Weighted Anderson clusters for a spin-(½, ½, 3/2, ½) Heisenberg strip with four sites, one square and four hexagons per cell

Each cell n ∈ ℤ has spins aₙ, bₙ, cₙ and dₙ of lengths ½, ½, 3/2 and ½ (ħ = 1), and

H = Σₙ [aₙ·bₙ + aₙ·cₙ + cₙ·bₙ₊₁ + bₙ·dₙ + dₙ·aₙ₊₁ + cₙ·cₙ₊₁].

Bound the ground-state energy per cell, e, by sharing each coupling among its copies in a finite cluster, equally and then optimally.

Gaps and percentage ranges come from the printed, rounded bounds, and the ranges are rounded outwards (lower ends down, upper ends up).

If the translates of K add up to H, then e is at least K's lowest level. All bounds are verified and rounded outwards. On the consecutive sites c₁, d₁, a₂, b₂, c₂, d₂ (written c₁…d₂), equal shares give

K = a₂·b₂ + a₂·c₂ + c₁·b₂ + b₂·d₂ + d₁·a₂ + c₁·c₂.

The lowest sectors of K begin at −6.486 for total spin 0 (6 multiplets), −6.212 for 1 (14), −5.017 for 2 (15) and −2.846 for 3 (11). So e ≥ −6.486.

On b₁…d₂, equal shares give

K = a₂·b₂ + a₂·c₂ + c₁·b₂ + (1/2) (b₁·d₁ + b₂·d₂) + d₁·a₂ + c₁·c₂.

The lowest sectors of K begin at −6.524 for total spin ½ (20 multiplets), −6.052 for 3/2 (29), −4.883 for 5/2 (26) and −2.752 for 7/2 (16). So e ≥ −6.524.

The lowest multiplet has ⟨b₁·d₁⟩ = −0.66 and ⟨b₂·d₂⟩ = −0.18. To first order, moving part of a positive coupling to a copy with a higher mean raises the level. Optimizing and rounding gives

K = a₂·b₂ + a₂·c₂ + c₁·b₂ + 0.25 b₁·d₁ + 0.75 b₂·d₂ + d₁·a₂ + c₁·c₂.

The lowest sectors of K begin at −6.438 for total spin ½, −6.117 for 3/2, −4.943 for 5/2 and −2.794 for 7/2. So e ≥ −6.438. This cluster's −6.435 in the table below uses the shares before rounding.

Matrix-product states of bond dimension χ give e ≤ −5.129 (χ = 2), −5.361 (χ = 4), −5.463 (χ = 8), −5.485 (χ = 16), −5.492 (χ = 32) and −5.493 (χ = 48). For 9 of the 17 clusters tried, picked by their results, the table has the lower bound with equal shares, that level's total spin, and the bound with optimized shares. A gap is the distance to −5.493 as a fraction of |e| ≈ 5.493.

cluster | spins | states | equal shares | total spin | gap | optimized | gap | time
c₁…d₂ | 6 | 256 | −6.486 | 0 | 18% | −6.486 | 18% | 0.01 s
b₁…d₂ | 7 | 512 | −6.524 | ½ | 19% | −6.435 | 17% | 0.03 s
a₁…d₂ | 8 | 1024 | −6.409 | 0 | 17% | −6.317 | 15% | 0.08 s
a₁…a₃ | 9 | 2048 | −6.448 | ½ | 17% | −6.266 | 14% | 0.08 s
b₁…b₃ | 9 | 2048 | −6.448 | ½ | 17% | −6.266 | 14% | 0.1 s
d₁…d₃ | 9 | 2048 | −6.353 | ½ | 16% | −6.270 | 14% | 0.08 s
c₁…c₃ | 9 | 4096 | −5.830 | 3/2 | 6.1% | −5.783 | 5.3% | 0.2 s
b₁…c₃ | 10 | 8192 | −5.847 | 2 | 6.4% | −5.755 | 4.8% | 0.4 s
c₁…a₄ | 11 | 16384 | −5.812 | 3/2 | 5.8% | −5.737 | 4.4% | 0.8 s

So −5.737 ≤ e ≤ −5.493. The lower bound comes from the row c₁…a₄, whose shares are listed below. Optimized, c₁…c₃ already beats the −5.812 of eleven spins with equal shares. The cluster d₁…d₃, which cuts c₁·b₂, b₁·d₁, c₁·c₂ on the left and c₃·b₄, d₃·a₄, c₃·c₄ on the right, leaves an optimized gap of 0.777, which is 2.7 times the 0.290 of c₁…c₃, which cuts a₁·c₁, b₁·d₁, c₀·c₁ on the left and c₃·b₄, b₃·d₃, c₃·c₄ on the right. On a₁…a₃ optimizing gains 0.182. With the rest kept equal, reweighting aₙ·bₙ alone recovers 3% of the unrounded gain; aₙ·cₙ alone, 16%; bₙ·dₙ alone, 39%; dₙ·aₙ₊₁ alone, 46% (separate gains need not add up).

On c₁…a₄, the rounded shares below, listed from left to right, prove e ≥ −5.737. At the optimum, some state of the lowest level gives all copies of a term one mean. The means are uncertified.

term | copies' means at equal shares | new shares | common mean at the optimum | trial state
aₙ·bₙ | −0.31, −0.32 | 0.37, 0.63 | −0.315 | −0.317
aₙ·cₙ | −0.86, −1.07 | 0.73, 0.27 | −0.937 | −0.901
cₙ·bₙ₊₁ | −1.03, −0.86 | 0.15, 0.85 | −0.919 | −0.901
bₙ·dₙ | −0.36, −0.33 | 0.27, 0.73 | −0.399 | −0.392
dₙ·aₙ₊₁ | −0.44, −0.29, −0.58 | 0.38, 0.42, 0.2 | −0.399 | −0.392
cₙ·cₙ₊₁ | −2.81, −2.80 | 0.5, 0.5 | −2.767 | −2.590

The classical energy is −4.5, so fluctuations deepen it by 22.0 to 27.5%. Linear spin-wave theory gives −5.4360, above [−5.737, −5.493].

With coupling J on cₙ·cₙ₊₁, the cluster b₁…d₂ has these rounded best shares. The upper bounds use χ ≤ 16.

J | equal-share bound | shares of bₙ·dₙ | e ≥ | e ≤
0.25 | −4.054 | 0.2, 0.8 | −3.962 | −3.629
0.5 | −4.863 | 0.25, 0.75 | −4.775 | −4.223
1.5 | −8.224 | 0.25, 0.75 | −8.146 | −6.798
2 | −9.954 | 0.25, 0.75 | −9.887 | −8.137